Pair binding on a star with 4 arms in the repulsive Hubbard model, over a range of U

The five sites have one orbital each, and the four bonds are 1–2, 1–3, 1–4 and 1–5. The Hamiltonian is H = −t Σ hᵢⱼ + U Σ nᵢ↑nᵢ↓, where hᵢⱼ = Σσ (c†ᵢσ cⱼσ + h.c.) hops along a bond. Here t = 1, so energies are in units of t.

E(N) is the lowest energy of this finite model with N electrons, and Δ = E(4) + E(2) − 2E(3) is negative when a pair binds. What is its sign throughout 3 ≤ U ≤ 8?

Lower bounds are rounded down, and intervals where Δ's sign is proved are rounded inwards. Percentages come from the printed intervals.

The one-electron levels are ±2 and 0 (three times), so three free electrons leave an open shell, with one in the three orbitals at 0. Values on a grid prove nothing in between, but each E is a minimum of functions linear in U, and so is concave. It therefore lies above the chord through any two lower bounds, between their points, and below the straight line ⟨H(U)⟩ of any one trial state, whose slope is that state's number of doubly occupied sites. The lower bounds below come from verified Cholesky factorizations (the numbers of multiplets are 25 for N = 2, 50 for N = 3 and 100 for N = 4; 0.2 s in all), and the lines from the lowest state at each point, rounded upwards.

U | E(2) ≥ | line above E(2) | E(3) ≥ | line above E(3) | E(4) ≥ | line above E(4)
3 | −3.3589 | −3.7759 + 0.1391U | −3.1555 | −3.6562 + 0.167U | −2.9898 | −3.5548 + 0.1884U
4 | −3.2361 | −3.6691 + 0.1083U | −3.0114 | −3.5075 + 0.1241U | −2.8285 | −3.3789 + 0.1377U
4.9 | −3.1483 | −3.5781 + 0.0878U | −2.9126 | −3.3879 + 0.0971U | −2.7195 | −3.2408 + 0.1065U
6 | −3.0626 | −3.4773 + 0.0692U | −2.8195 | −3.2621 + 0.0738U | −2.6179 | −3.0983 + 0.0801U
8 | −2.9484 | −3.3246 + 0.0471U | −2.7004 | −3.0836 + 0.048U | −2.4894 | −2.9002 + 0.0514U

The lines above the mean of E(2) and E(4) from U = 6 and 8 meet at U ≈ 6.9055, at a height of −2.7723. The rival chord, under E(3), is at −2.7656 there and clears both ends too, so Δ < 0 on that whole interval. The points were chosen one at a time, each near the middle of a long stretch that was still open. Using every interval's chords and the lines from its two ends, they decide this much:

point added | proved | share of the range left open
3 and 8 | Δ < 0 on (3, 3.25) and (7.57, 8) | 86%
6 | Δ < 0 on (3, 3.35) and (5.46, 8) | 42%
4 | Δ < 0 on (3, 4.76) and (5.05, 8) | 5.8%
4.9 | Δ < 0 on (3, 8) | 0%

Repulsion alone thus binds a pair here: at U = 4.9, two copies of the cluster gain at least 0.0416 (in units of t) by holding 2 and 4 electrons instead of 3 each.